Ising model on the maple-leaf lattice, with J₁, J₁′ and J₁″

The infinite maple-leaf lattice consists of the integer points (x, y) with x + 3y not divisible by 7, with metric R² = x² + xy + y². Each site has a spin σ = ±1, and H = Σ J σᵢσⱼ, counting each pair once, with couplings labelled by symmetry class.

class | R² | example | pairs per site
1 | 1 | (1,0) to (2,0) | 1
1′ | 1 | (1,0) to (0,1) | 1
1″ | 1 | (0,1) to (1,1) | 1/2

Bound the ground-state energy per site, E₀, for (J₁, J₁′, J₁″) = (1, 1, −1), (3, 1, 3), (1, −1, −1) and (3, 1, −3).

With spatial averages C = ⟨σᵢσⱼ⟩, the energy per site is E = J₁C₁ + J₁′C₁′ + (1/2)J₁″C₁″. An inequality that holds in every state of a small cluster can be averaged over all the cluster's symmetry images. That makes it a linear constraint on these moments in any configuration, periodic or not. Below, a, b, c, … are the values on a cluster's sites, in order, and brackets give the classes of their pairs. Each step adds a constraint that the last optimum violates, and minimizes E again. The steps were picked from a wider search, with the final certificate known.

For (1, 1, −1), E = C₁ + C₁′ − (1/2)C₁″. Term by term, E ≥ −5/2 at the moments (C₁, C₁′, C₁″) = (−1, −1, 1).
On the equilateral triangle a (1,0), b (2,0), c (1,1) [all pairs in class 1], ⟨(a+b+c)²⟩ = 3 + 6C₁ ≥ 1, as the sum is odd, so L₁ = 1 + 3C₁ ≥ 0. It was −2 at the last optimum; now linear programming gives E ≥ −11/6 at (−1/3, −1, 1).
On the equilateral triangle a (1,0), b (0,1), c (1,1) [ac in class 1; ab in 1′; bc in 1″], (a+b−c)² ≥ 1 gives L₂ = 1 − C₁ + C₁′ − C₁″ ≥ 0. It was −2/3; now E ≥ −3/2 at (−1/3, −1, 1/3).
The certificate is E + 3/2 = (1/2)L₁ + (1/2)L₂ + (1/2)(1 + C₁′), in which no term is negative. From above, a search of periodic cells suggests σ = −1 only where 2x − y ≡ 1, 2, 5, 6, 10, 11 mod 14 (12-site cell). Per cell 8 of 12, 12 of 12 and 2 of 6 pairs are antiparallel, which matches the optimum, so E₀ = −3/2.
Relative to the ordering energy (a uniformly random configuration’s energy minus this one’s), 3/2, the gap went 67%, 22%, 0, and dropping one constraint reopens it to 67% (L₁) or 22% (L₂). For general couplings the multipliers are (2J₁ − J₁″)/6 on L₁, −J₁″/2 on L₂ and (2J₁′ + J₁″)/2 on (1 + C₁′). Varying J₁″ alone, the proof holds for −2 ≤ J₁″ ≤ 0. Below −2 the structure is beaten by σ = +1 only where 2x − y ≡ 1, 6 mod 7 (6-site cell), with moments (−1/3, −1/3, 1).

For (3, 1, 3), E = 3C₁ + C₁′ + (3/2)C₁″. With L₁ and L₂, E ≥ −7/2 at (−1/3, −1, −1).
On the sites of L₂, (a+b+c)² ≥ 1 gives L₃ = 1 + C₁ + C₁′ + C₁″ ≥ 0. It was −4/3; now E ≥ −13/6 at (−1/3, 1/3, −1).
The certificate is E + 13/6 = (2/3)L₁ + L₃ + (1/2)(1 + C₁″). Take σ = −1 only where 2x − y ≡ 2, 3, 6 mod 7 (6-site cell). Per cell 4 of 6, 2 of 6 and 3 of 3 pairs are antiparallel, which matches the optimum, so E₀ = −13/6.
Relative to the ordering energy, 13/6, the gap went 62%, 0, and dropping one constraint reopens it to 62% (L₁) or 62% (L₃). As C₁′ = 1/3 − (1/3)L₁ + L₃ − (1 + C₁″), any configuration within ε of E₀ has 1/3 − 2ε ≤ C₁′ ≤ 1/3 + ε.

For (1, −1, −1), E = C₁ − C₁′ − (1/2)C₁″. With L₁ to L₃, E ≥ −11/6 at (−1/3, 1, 1).
On the sites of L₂, (a−b+c)² ≥ 1 gives L₄ = 1 + C₁ − C₁′ − C₁″ ≥ 0. It was −4/3; now E ≥ −7/6 at (−1/3, 1, −1/3).
The certificate is E + 7/6 = (1/6)L₁ + (1/2)L₄ + (1/2)(1 − C₁′). Take σ = −1 only where 2x − y ≡ 1, 2, 3, 11, 12, 13 mod 14 (12-site cell). Per cell 8 of 12, 0 of 12 and 4 of 6 pairs are antiparallel, which matches the optimum, so E₀ = −7/6.
Relative to the ordering energy, 7/6, the gap went 57%, 0, and dropping one constraint reopens it to 29% (L₁) or 57% (L₄). For general couplings the multipliers are (2J₁ + J₁″)/6 on L₁, −J₁″/2 on L₄ and (J₁″ − 2J₁′)/2 on (1 − C₁′). Varying J₁″ alone, the proof holds for −2 ≤ J₁″ ≤ 0. Below −2 the structure is beaten by σ = +1 only where 2x − y ≡ 1, 6 mod 7 (6-site cell), with moments (−1/3, −1/3, 1).

For (3, 1, −3), E = 3C₁ + C₁′ − (3/2)C₁″. With L₁ to L₄, E ≥ −17/6 at (−1/3, −1/3, 1).
The certificate is E + 17/6 = (4/3)L₁ + L₂ + (1/2)(1 − C₁″). Take σ = +1 only where 2x − y ≡ 1, 6 mod 7 (6-site cell). Per cell 4 of 6, 4 of 6 and 0 of 3 pairs are antiparallel, which matches the optimum, so E₀ = −17/6.
Relative to the ordering energy, 17/6, dropping one constraint reopens the gap to 94% (L₁) or 24% (L₂). As C₁′ = −1/3 + (1/3)L₁ + L₂ − (1 − C₁″), any configuration within ε of E₀ has −1/3 − 2ε ≤ C₁′ ≤ −1/3 + ε.

The searches whose results were kept took 0.2 s.